Lower bounds from smaller clusters, for charges (+2, −1, +1, −2) of masses (∞, 2, 1, 1) in a plane

Four point charges move in a continuous plane, with H = Σ pᵢ²/2mᵢ + Σᵢ<ⱼ qᵢqⱼ/rᵢⱼ and ħ = 1. Particles 1 to 4 have charges +2, −1, +1, −2 and masses ∞, 2, 1, 1. E is the bottom of the spectrum. Labels such as 12 name groups of particles. Bound E by splitting H.

Bounds are rounded outwards (lower ones down, upper ones up). Gaps, and percentages of them, come from the printed numbers.

If H is split into pieces, E is at least the sum of their ground energies. An attraction −g/r with kinetic energy νk²/2, where the momentum k is conjugate to the separation, has the ground energy −2g²/ν. An isolated pair has ν = 1/mᵢ + 1/mⱼ:
attracting pairs | g | ν | energy alone
12 | 2 | 0.5 | −16
14 | 4 | 1 | −32
23 | 1 | 1.5 | −4/3
34 | 2 | 2 | −4

Drop the repulsions (13, 24) and divide each particle's kinetic energy equally among its attractions. Rounded down, the pairs get ν₁₂ = 0.25; ν₁₄ = 0.5; ν₂₃ = 0.75; ν₃₄ = 1, so E ≥ −2[4/0.25 + 16/0.5 + 1/0.75 + 4/1] ≥ −106.67. Better, particle 2 gives all to 12; 3 gives 0.33 to 23 and 0.67 to 34; 4 gives all to 14. Then ν₁₂ = 0.5; ν₁₄ = 1; ν₂₃ = 0.33; ν₃₄ = 0.67, and E ≥ −2[4/0.5 + 16/1 + 1/0.33 + 4/0.67] ≥ −66.01.

Any combination Σcₙpₙ with cⱼ − cᵢ = 1 (and c₁ = 0) is conjugate to the separation of i and j. A semidefinite program picks
k₁₂ = p₂ + 0.121p₃ + 0.006p₄, ν₁₂ = 0.479
k₁₄ = 0.006p₂ + 0.15p₃ + p₄, ν₁₄ = 0.96
k₂₃ = −0.199p₂ + 0.801p₃ + 0.033p₄, ν₂₃ = 0.503
k₃₄ = −0.026p₂ − 0.804p₃ + 0.196p₄, ν₃₄ = 1
To three decimals, Σνk² is 0.5p₂² + 0.998p₃² + 0.999p₄² − 0.001p₂·p₃, and twice the kinetic energy is 0.5p₂² + p₃² + p₄². Unrounded, the latter minus the former is positive semidefinite. So E ≥ −2[4/0.479 + 16/0.96 + 1/0.503 + 4/1] ≥ −62.02.

A triple can also keep part of a repulsion. Each takes a positive part of the kinetic form, which fixes its three ν (rounded here, with their shares of the isolated values; the rest of each is spent in triples that lack that pair). Its energy is at least inf (hφ)/φ for its Hamiltonian h and any φ > 0 (Barta). Here log φ is a polynomial of 255 terms in compactified distances, and Bernstein expansions verify the infimum. With optimized shares:
124: potential −1.76/r₁₂ − 2.84/r₁₄ + 2/r₂₄, with ν₁₂ = 0.3948 (79%), ν₁₄ = 0.6896 (69%), ν₂₄ = 1.0194 (68%). Its pair 14 alone would have −23.39, and the triple is above −23.855.
123: potential −0.24/r₁₂ − 1/r₂₃ + 0.42/r₁₃, with ν₁₂ = 0.1020 (20%), ν₂₃ = 0.8310 (55%), ν₁₃ = 0.4298 (43%). Its pair 23 alone would have −2.407, and the triple is above −2.445.
134: potential −1.16/r₁₄ − 2/r₃₄ + 1.58/r₁₃, with ν₁₄ = 0.3100 (31%), ν₃₄ = 1.1709 (59%), ν₁₃ = 0.4999 (50%). Its pair 14 alone would have −8.681, and the triple is above −9.768.
No attraction goes to 234. So E ≥ −23.855 − 2.445 − 9.768 ≥ −36.07.

From above, 200 correlated Gaussians give E ≤ −34.68, in ball arithmetic. Relative to that energy:
pieces | E ≥ | gap | seconds
pairs, equal shares | −106.67 | 208% | –
pairs, tuned shares | −66.01 | 90% | –
pairs, mixed momenta | −62.02 | 79% | 0.04
triples | −36.07 | 4.0% | 140
Thus −36.07 ≤ E ≤ −34.68, from the row for triples. Triples close 95% of the gap that pairs leave.

The rest is uncertified. The triples' own trial energies add up to −35.71, so up to about 26% of their gap comes from bounding them, and the rest from the splitting. With the repulsions dropped, the best triples would give about −60.5. In the Gaussian state the repulsion is 5.22 (13) and 10.6 (24), or 58% of the pairs' gap of 27.34. Each triple's mean in that state exceeds its bound. The last column is the loss, relative to |E|, of the best splitting without that triple and its copies.
triple | mean | excess, over all copies | loss without it
124 | −23.394 | 0.461 | 37%
123 | −2.043 | 0.402 | 0.99%
134 | −9.244 | 0.524 | 18%

The relaxations' optimal ⟨1/r⟩, beside the Gaussian state's:
pairs | coupling | pairs' optimum | triples' optimum | Gaussians
12 | −2 | 16.7 | 8.8 | 9.22
13 | +2 | dropped | 2.9 | 2.61
14 | −4 | 16.7 | 14 | 14.6
23 | −1 | 7.95 | 3.9 | 2.85
24 | +2 | dropped | 4.6 | 5.31
34 | −2 | 8.00 | 3.6 | 2.81